Sturmian bounds for H₆⁵⁺ as a centred square pyramid

Nucleus 1 (charge 1) is at (0,0,0); nuclei 2–5 (charge 1) are at height z = 0, 4 from the z axis, at azimuths 0°, 90°, 180° and 270°; nucleus 6 (charge 1) is at (0,0,4.8). They are held fixed. An electron in ℝ³, at distances r₁, …, r₆ from them, has H = −½Δ − 1/r₁ − … − 1/r₆ in atomic units. We enclose its ground energy E.

Bounds are rounded outwards (lower ones down, upper ones up), and the ratios Mv/v up for E's lower bound and down for its upper one. Gaps and percentages of −E come from the printed bounds.

The point group C₄v makes the sites within {2–5} equivalent. The table gives the distances Rᵢⱼ, the potential of the other charges Zⱼ, and ⟨H⟩ (rounded up) in each nucleus's own 1s orbital. Distances, overlaps and matrices are shown rounded, but used unrounded.
site | to 1 | to 2 | to 3 | to 4 | to 5 | to 6 | Σ Zⱼ/Rᵢⱼ | 1s energy
1 | 0 | 4 | 4 | 4 | 4 | 4.8 | 1.21 | −1.70
2 | 4 | 0 | 5.66 | 8 | 5.66 | 6.25 | 0.889 | −1.38
6 | 4.8 | 6.25 | 6.25 | 6.25 | 6.25 | 0 | 0.849 | −1.34
Site 1 gives E ≤ −1.70, and merging all 6 units of charge gives E ≥ −18.

In the inner product of −½Δ + k²/2, k/rᵢ = Σₙ Pᵢₙ/n, where Pᵢₙ projects on the n² Sturmians of shell n about site i (hydrogen orbitals, all with exponent k). So H ≥ −k²/2 exactly when K = Σ ZᵢPᵢₙ/n is at most k (Birman–Schwinger). Past shell N, replacing 1/n by 1/(N+1) raises K and gives a lower bound on E, while replacing it by 0 gives an upper bound. As Σₙ Pᵢₙ = 1, either leaves a finite matrix.

For N = 1, K ≤ 3 + ½Σ ZᵢPᵢ₁, and that sum's nonzero eigenvalues are those of Mᵢⱼ = S(Rᵢⱼ)Zⱼ, with the overlap S(R) = (1+kR)e^(−kR). For a positive v, the top one lies between the least and greatest (Mv)ᵢ/vᵢ (Collatz–Wielandt). At k = 3.55, S(4) = 1.0×10⁻⁵ and the rest are under 0.0005. With v = 1 the greatest ratio is 1.001. So K ≤ 3 + 1.001/2 ≤ 3.55, and E ≥ −6.30125.
For the upper bound, K ≥ Σ ZᵢPᵢ₁. At k = 1.12, S(4) = 0.062, S(4.8) = 0.029, S(5.66) = 0.013, S(6.25) = 0.0073 and S(8) = 0.0013. Here are M, with its columns summed over equivalent sites, and a v:
M | 1 | 2–5 | 6 | v | Mv/v
1 | 1 | 0.248 | 0.029 | 2 | 1.124
2 | 0.062 | 1.027 | 0.007 | 1 | 1.151
6 | 0.029 | 0.029 | 1 | 0 | –
So K reaches 1.124 ≥ 1.12, and E ≤ −0.6272.

More shells, with k tuned, give these bounds in interval arithmetic. Only functions invariant under C₄v are needed, as the ground state is positive.
N | functions | tail 6/(N+1) | lower | upper | gap/(−E) | time
1 | 3 | 3 | −6.13 | −0.64 | 320% | 10 ms
2 | 10 | 2 | −3.56 | −0.79 | 162% | 20 ms
3 | 22 | 3/2 | −2.54 | −1.04 | 87% | 20 ms
4 | 40 | 6/5 | −2.05 | −1.29 | 44% | 20 ms
6 | 104 | 6/7 | −1.78 | −1.63 | 8.7% | 30 ms
8 | 212 | 2/3 | −1.740 | −1.688 | 3.0% | 90 ms
12 | 612 | 6/13 | −1.724 | −1.708 | 0.93% | 0.4 s
16 | 1336 | 6/17 | −1.7204 | −1.7136 | 0.40% | 2.7 s
18 | 1850 | 6/19 | −1.7197 | −1.7147 | 0.29% | 7.8 s
From N = 12 to 18 the gap falls like N^−2.9. The upper bound passes site 1's −1.70 by N = 12. An uncertified Ritz calculation in 294 Gaussians gives −1.7176.

A cut only misprices the weight beyond it. Here, uncertified, are the N = 18 trial state's weights ⟨Pᵢₙ⟩ in percent, the Gaussians' ⟨1/rᵢ⟩ = −∂E/∂Zᵢ, and the same derivative of the N = 2 lower bound.
site | n=1 | 2 | 3 | 4 | 5 | 6 | 7 | 8 | n>8 | ⟨1/rᵢ⟩ | at N=2
1 | 64.7 | 26.1 | 6.1 | 1.6 | 0.8 | 0.3 | 0.1 | <0.1 | 0.3 | 0.960 | 1.77
2 | 0.9 | 2.3 | 8.5 | 22.3 | 31.5 | 19.4 | 5.4 | 2.7 | 7.0 | 0.256 | 1.11
6 | 0.2 | 0.7 | 3.2 | 12.1 | 26.7 | 29.5 | 12.9 | 3.2 | 11.5 | 0.213 | 0.892
So ⟨−½Δ⟩ ≈ −1.718 + 0.960 + 4×0.256 + 0.213 ≈ 0.48. Cutting only some sites from 12 shells to 2 drops the lower bound from −1.724 to −2.965 for {2–5} (72% of −E), −1.946 for {6} (13%) and −1.735 for {1} (0.64%).

Changing the charge of {2–5}, at N = 12:
charge | E
0.25 | [−0.9710, −0.9610]
0.5 | [−1.219, −1.206]
0.75 | [−1.470, −1.456]
1 | [−1.724, −1.708]
1.25 | [−1.990, −1.968]
1.5 | [−2.37, −2.25]
E is concave in it, with slope −4⟨1/r₂⟩. So the chords from 1 to 0.25 and 1.25 prove 0.24 ≤ ⟨1/r₂⟩ ≤ 0.282.